A sum of squares for the XY model in a field on a graph of six sites and seven bonds

Each site has a spin ½ with Pauli matrices X, Y, Z, and a string is a product of these. Enclose the lowest eigenvalue E₀ of
  (a) H = X₁X₂ + X₁X₃ + X₂X₃ + X₃X₄ + X₄X₅ + X₄X₆ + X₅X₆ − Y₁Y₂ − Y₁Y₃ − Y₂Y₃ − Y₃Y₄ − Y₄Y₅ − Y₄Y₆ − Y₅Y₆ − Z₁ − Z₂ − Z₃ − Z₄ − Z₅ − Z₆
  (b) H = −X₁X₂ − 2X₁X₃ − 2X₂X₃ − 2X₃X₄ − 2X₄X₅ − 2X₄X₆ − X₅X₆ − 2Y₁Y₂ − 3Y₁Y₃ − 3Y₂Y₃ − 3Y₃Y₄ − 3Y₄Y₅ − 3Y₄Y₆ − 2Y₅Y₆ − 2Z₁ − 2Z₂ − 4Z₃ − 4Z₄ − 2Z₅ − 2Z₆

Bounds are rounded outwards (lower ones down, upper ones up). Unless stated otherwise, percentages come from the rounded numbers as printed.

(a) Giving each term its own lowest eigenvalue, E₀ ≥ −20. The aim is to write the energy as a constant plus squares A†A, whose means cannot be negative. H is unchanged by the site permutations (1 5 2 6)(3 4) and (1 2). Average the ground state over the group that these generate, and write ≃ between operators that then have equal means. Then H ≃ 2X₁X₂ + 4X₁X₃ + X₃X₄ − 2Y₁Y₂ − 4Y₁Y₃ − Y₃Y₄ − 4Z₁ − 2Z₃. In A†A, two strings with real coefficients leave a cross term only if they commute, and a relative factor i reverses that. Take
  A₁ = 2 − 3X₁X₂ − 6Z₃ − 2iX₁Y₃ − 3iX₂Y₃ − 4iX₃Y₄
    A₁†A₁ = 78 − 24Z₃ + 36X₁X₂Z₃ + 24X₁X₃ + 36X₂X₃ − 48Y₃Y₄ ≃ 78 − 24Z₃ + 36X₁X₂Z₃ + 60X₁X₃ − 48Y₃Y₄
  A₂ = 9 + 2X₁X₂ + X₁X₃ + 2X₂X₃ − 3Y₁Y₂ − 5Y₁Y₃ − 3Z₂ + 4iX₁Y₃ + iX₂Y₃
    A₂†A₂ = 150 + 48X₁X₂ + 26X₁X₃ + 40X₂X₃ − 54Y₁Y₂ − 90Y₁Y₃ − 54Z₂ + 12Z₁Z₂ + 10Z₁Z₃ − 6X₁Z₂X₃ − 12Z₃ − 18X₁X₂Z₃ + 36Y₂Y₃ − 24Z₁Y₂Y₃ + 24Y₁Z₂Y₃ − 40Z₁ ≃ 150 + 48X₁X₂ + 66X₁X₃ − 54Y₁Y₂ − 54Y₁Y₃ − 94Z₁ + 12Z₁Z₂ + 10Z₁Z₃ − 6Z₁X₂X₃ − 12Z₃ − 18X₁X₂Z₃
  A₃ = 8Y₄ − 2Y₅ − 3Y₆ − 3iX₄ − 3iX₃Z₄ − iX₄Z₅
    A₃†A₃ = 96 − 32Y₄Y₅ − 48Y₄Y₆ − 48Z₄ + 48X₃X₄ − 16Z₄Z₅ + 12Y₅Y₆ − 4X₄X₅ + 6Z₅ ≃ 96 − 80Y₁Y₃ − 48Z₃ + 48X₃X₄ − 16Z₁Z₃ + 12Y₁Y₂ − 4X₁X₃ + 6Z₁
Let W = A₁†A₁ + 2A₂†A₂ + A₃†A₃, and compare it with the energy term by term:
operator | coefficient in W | in 48H
X₁X₂ | 2·48 = 96 | 96
X₁X₃ | 60 + 2·66 − 4 = 188 | 192
X₃X₄ | 48 | 48
Y₁Y₂ | 2·(−54) + 12 = −96 | −96
Y₁Y₃ | 2·(−54) − 80 = −188 | −192
Y₃Y₄ | −48 | −48
Z₁ | 2·(−94) + 6 = −182 | −192
Z₃ | −24 + 2·(−12) − 48 = −96 | −96
X₁X₂Z₃ | 36 + 2·(−18) = 0 | 0
Z₁Z₂ | 2·12 = 24 | 0
Z₁Z₃ | 2·10 − 16 = 4 | 0
Z₁X₂X₃ | 2·(−6) = −12 | 0
1 | 78 + 2·150 + 96 = 474 | 0
So 48H ≃ W − 474 + 4X₁X₃ − 4Y₁Y₃ − 10Z₁ − 24Z₁Z₂ − 4Z₁Z₃ + 12Z₁X₂X₃. As ⟨W⟩ ≥ 0 and no string's mean exceeds 1 in size, E₀ ≥ (−474 − 4 − 4 − 10 − 24 − 4 − 12)/48 = −133/12 ≥ −11.0834.

For an upper bound, take these blocks side by side (unnormalized, with Z = 1 on ↑):
  3|↑↑↑⟩ − |↑↓↓⟩ − |↓↑↓⟩ − |↓↓↑⟩ on sites 1, 2 and 3, with ⟨Z₁⟩ = ⟨Z₂⟩ = ⟨Z₃⟩ = ⟨Y₁Y₂⟩ = ⟨Y₁Y₃⟩ = ⟨Y₂Y₃⟩ = 2/3, ⟨X₃⟩ = ⟨Y₃⟩ = 0, ⟨X₁X₂⟩ = ⟨X₁X₃⟩ = ⟨X₂X₃⟩ = −1/3
  3|↑↑↑⟩ − |↑↓↓⟩ − |↓↑↓⟩ − |↓↓↑⟩ on sites 4, 5 and 6, with ⟨X₄⟩ = ⟨Y₄⟩ = 0, ⟨Z₄⟩ = ⟨Z₅⟩ = ⟨Z₆⟩ = ⟨Y₄Y₅⟩ = ⟨Y₄Y₆⟩ = ⟨Y₅Y₆⟩ = 2/3, ⟨X₄X₅⟩ = ⟨X₄X₆⟩ = ⟨X₅X₆⟩ = −1/3
A term's mean is the product of its parts' means in the blocks. This gives ⟨H⟩ = −1/3 − 1/3 − 1/3 − 1/3 − 1/3 − 1/3 − 2/3 − 2/3 − 2/3 − 2/3 − 2/3 − 2/3 − 2/3 − 2/3 − 2/3 − 2/3 − 2/3 − 2/3 = −10.

Hence −11.0834 ≤ E₀ ≤ −10, a gap of 11% of the trial energy's depth below the spectrum's mean (at 0). Numerically (uncertified) E₀ ≈ −10.4569, so the lower bound has 58% of the slack. Of the unrounded lower bound's slack in the ground state, in shares rounded to add up, the squares in turn hold 9%, 5%, 14%, and the leftover terms 72%.

(b) Term by term, E₀ ≥ −47. Average as before. Then H ≃ −2X₁X₂ − 8X₁X₃ − 2X₃X₄ − 4Y₁Y₂ − 12Y₁Y₃ − 3Y₃Y₄ − 8Z₁ − 8Z₃. Take
  A₁ = 3Y₄Y₅ − 3Y₄Y₆ − 2iY₄X₅ + 2iY₄X₆
    A₁†A₁ = 26 − 18Y₅Y₆ − 12Z₅ − 12Z₆ − 8X₅X₆ ≃ 26 − 18Y₁Y₂ − 24Z₁ − 8X₁X₂
  A₂ = Y₁ − 4Y₂ + Y₅ + Y₆ + 2iX₃ − 6iZ₂X₃ − iX₁Z₃ + 6iX₂Z₃ − iZ₃X₄
    A₂†A₂ = 97 − 8Y₁Y₂ + 2Y₁Y₅ + 2Y₁Y₆ − 2Z₁Z₃ − 8Y₂Y₅ − 8Y₂Y₆ − 48X₂X₃ − 48Z₂Z₃ + 2Y₅Y₆ − 24Z₂ − 72Y₂Y₃ − 12X₁X₂ + 2X₁X₄ − 12X₂X₄ ≃ 97 − 6Y₁Y₂ − 12Y₁Y₅ − 50Z₁Z₃ − 48X₁X₃ − 24Z₁ − 72Y₁Y₃ − 12X₁X₂ − 10X₁X₄
  A₃ = Y₂ + 2Y₃ − 12Y₄ + 6Y₆ + 6iX₄ − iX₃Z₄ − 4iX₄Z₅ − 4iZ₄X₆
    A₃†A₃ = 254 + 4Y₂Y₃ − 24Y₂Y₄ + 12Y₂Y₆ − 48Y₃Y₄ + 24Y₃Y₆ − 4Z₃Z₄ − 144Y₄Y₆ − 144Z₄ − 24X₃X₄ + 96Z₄Z₅ − 96X₄X₆ − 48Z₄Z₆ − 48Z₅ + 8X₃X₆ ≃ 254 − 140Y₁Y₃ + 12Y₁Y₅ − 48Y₃Y₄ − 4Z₃Z₄ − 144Z₃ − 24X₃X₄ + 48Z₁Z₃ − 96X₁X₃ − 48Z₁ + 8X₁X₄
Let W = 3A₁†A₁ + A₂†A₂ + A₃†A₃:
operator | in W | in 18H
X₁X₂ | 3·(−8) − 12 = −36 | −36
X₁X₃ | −48 − 96 = −144 | −144
X₃X₄ | −24 | −36
Y₁Y₂ | 3·(−18) − 6 = −60 | −72
Y₁Y₃ | −72 − 140 = −212 | −216
Y₃Y₄ | −48 | −54
Z₁ | 3·(−24) − 24 − 48 = −144 | −144
Z₃ | −144 | −144
Y₁Y₅ | −12 + 12 = 0 | 0
Z₁Z₃ | −50 + 48 = −2 | 0
X₁X₄ | −10 + 8 = −2 | 0
Z₃Z₄ | −4 | 0
1 | 3·26 + 97 + 254 = 429 | 0
So 18H ≃ W − 429 − 12X₃X₄ − 12Y₁Y₂ − 4Y₁Y₃ − 6Y₃Y₄ + 2Z₁Z₃ + 2X₁X₄ + 4Z₃Z₄. Thus E₀ ≥ (−429 − 12 − 12 − 4 − 6 − 2 − 2 − 4)/18 = −157/6 ≥ −26.1667.

For an upper bound, take these blocks side by side:
  5|↑↑↓⟩ + 6|↑↓↑⟩ + 6|↓↑↑⟩ − |↓↓↓⟩ on sites 1, 2 and 3, with ⟨Z₁⟩ = ⟨Z₂⟩ = 12/49, ⟨X₃⟩ = ⟨Y₃⟩ = 0, ⟨Z₃⟩ = 23/49, ⟨X₁X₂⟩ = 31/49, ⟨X₁X₃⟩ = ⟨X₂X₃⟩ = 24/49, ⟨Y₁Y₂⟩ = 41/49, ⟨Y₁Y₃⟩ = ⟨Y₂Y₃⟩ = 36/49
  6|↑↑↓⟩ + 6|↑↓↑⟩ + 5|↓↑↑⟩ − |↓↓↓⟩ on sites 4, 5 and 6, with ⟨X₄⟩ = ⟨Y₄⟩ = 0, ⟨Z₄⟩ = 23/49, ⟨Z₅⟩ = ⟨Z₆⟩ = 12/49, ⟨X₄X₅⟩ = ⟨X₄X₆⟩ = 24/49, ⟨Y₄Y₅⟩ = ⟨Y₄Y₆⟩ = 36/49, ⟨X₅X₆⟩ = 31/49, ⟨Y₅Y₆⟩ = 41/49
This gives ⟨H⟩ = −31/49 − 2·(24/49) − 2·(24/49) − 2·(24/49) − 2·(24/49) − 31/49 − 2·(41/49) − 3·(36/49) − 3·(36/49) − 3·(36/49) − 3·(36/49) − 2·(41/49) − 2·(12/49) − 2·(12/49) − 4·(23/49) − 4·(23/49) − 2·(12/49) − 2·(12/49) = −1130/49 ≤ −23.0612.

Hence −26.1667 ≤ E₀ ≤ −23.0612, a gap of 13% of the trial energy's depth below the spectrum's mean (at 0). Numerically E₀ ≈ −24.1504, so the lower bound has 65% of the slack. The squares hold 3%, 16%, 15%, and the leftover terms 66%.